The spin of six strongly repelling electrons on a seven-site cluster with 12 bonds

The seven sites have one orbital each, and the 12 bonds are 1–2–…–7, 1–6, 1–7, 2–7, 3–6, 4–7 and 5–7. The Hamiltonian is H = −t Σ hᵢⱼ + U Σ nᵢ↑nᵢ↓, where hᵢⱼ = Σσ (c†ᵢσ cⱼσ + h.c.) hops along a bond. Here t = 1, so energies are in units of t.

This finite Hubbard model holds six electrons, and E(S) is its lowest energy with total spin S. Which spin does the ground state have at large U, and from which U on can that be proved?

Each U that suffices for the proof is rounded up, as are bounds marked ≤. Ratios come from the printed numbers.

The one-electron levels are −3.55220, −1, −0.56857, 0, 1, 1.52735 and 2.59342. The fully polarized state fills the lowest six, for an energy of −2.5934 at any U. There is one hole, and the product of the matrix elements −t is negative around the loop through sites 1, 2 and 7, so Nagaoka's sign condition fails. Let T be the hopping, P project on states with no doubly occupied site, and Q = 1 − P. At U = ∞ only PTP is left.

S | multiplets in P | in Q | lowest of T | lowest of PTP
0 | 35 | 455 | −10.2415 | −2.9062
1 | 63 | 525 | −9.6730 | −3.1169
2 | 35 | 105 | −7.6730 | −3.0077
3 | 7 | 0 | −2.5934 | −2.5934

The triplet wins at U = ∞, and since that state feels no repulsion, its energy E* ≈ −3.1169 is an upper bound at every U. For another spin, let γ be the height of PTP above E*, and κ the depth of T below E*, so that Q(H − E*)Q ≥ U − κ. With B = QTP, the Schur complement shows that this spin lies above E* once U > κ + ‖B(PTP − E*)⁻¹B†‖, and more crudely once U > κ + ‖B‖²/γ. For S = 2 the crude value is about 4.5561 + 16.00/0.1092. Keeping all of QHQ gives the exact U at which the spin passes E*. Each value is rounded up and verified (0.1 s in all), and covers every larger U. S = 3 has no states in Q, and stays above E*.

S | κ | γ | ‖B‖² | U that suffices: crude | with the resolvent | with all of QHQ
0 | 7.1246 | 0.2107 | 26.48 | 133 | 97.8 | 89.4
2 | 4.5561 | 0.1092 | 16.00 | 152 | 135 | 130

So the ground state is a triplet for every U ≥ 130. The crude test asks for 1.17 times that, and the resolvent for 1.04 times. The triplet's own energy is lower at finite U, and an upper bound found at one U holds for all smaller U. Using it in place of E* extends the proof a step at a time.

from U | E(1) ≤ | first other spin to reach it | proved down to U
130 | −3.2636 | 0 | 58.1
58.1 | −3.4451 | 0 | 40.3
40.3 | −3.5892 | 0 | 32.3
32.3 | −3.7050 | 0 | 27.8
27.8 | −3.7987 | 0 | 24.9
24.9 | −3.8764 | 0 | 22.9
22.9 | −3.9411 | 0 | 21.5
21.5 | −3.9932 | 0 | 20.4

Together these prove S = 1 for all U ≥ 20.4, where we stop. Uncertified values of E(S) − E*, for the spins that depend on U, are:

U | S = 0 | S = 1 | S = 2
5 | −3.135 | −3.045 | −2.154
10 | −1.843 | −1.785 | −1.209
20 | −0.896 | −0.940 | −0.582
50 | −0.213 | −0.381 | −0.172
100 | 0.029 | −0.191 | −0.032
200 | 0.119 | −0.095 | 0.039
500 | 0.174 | −0.038 | 0.081

Other electron numbers N < 7 go the same way.

N | E* | other S | κ | γ | ‖B‖² | U with the resolvent | with all of QHQ
2 | −5.8829 (S = 0) | 1 | −1.3307 | 1.3307 | 0.00 | 0 | 0
3 | −6.1456 (S = 1/2) | 3/2 | −1.0248 | 1.0248 | 0.00 | 0 | 0
4 | −5.8680 (S = 1) | 0 | 3.2364 | 0.3240 | 21.53 | 48.8 | 42.3
4 | the same | 2 | −0.7472 | 0.7472 | 0.00 | 0 | 0
5 | −4.8025 (S = 3/2) | 1/2 | 4.8705 | 0.0697 | 22.88 | 259 | 253
5 | the same | 5/2 | −0.6817 | 0.6817 | 0.00 | 0 | 0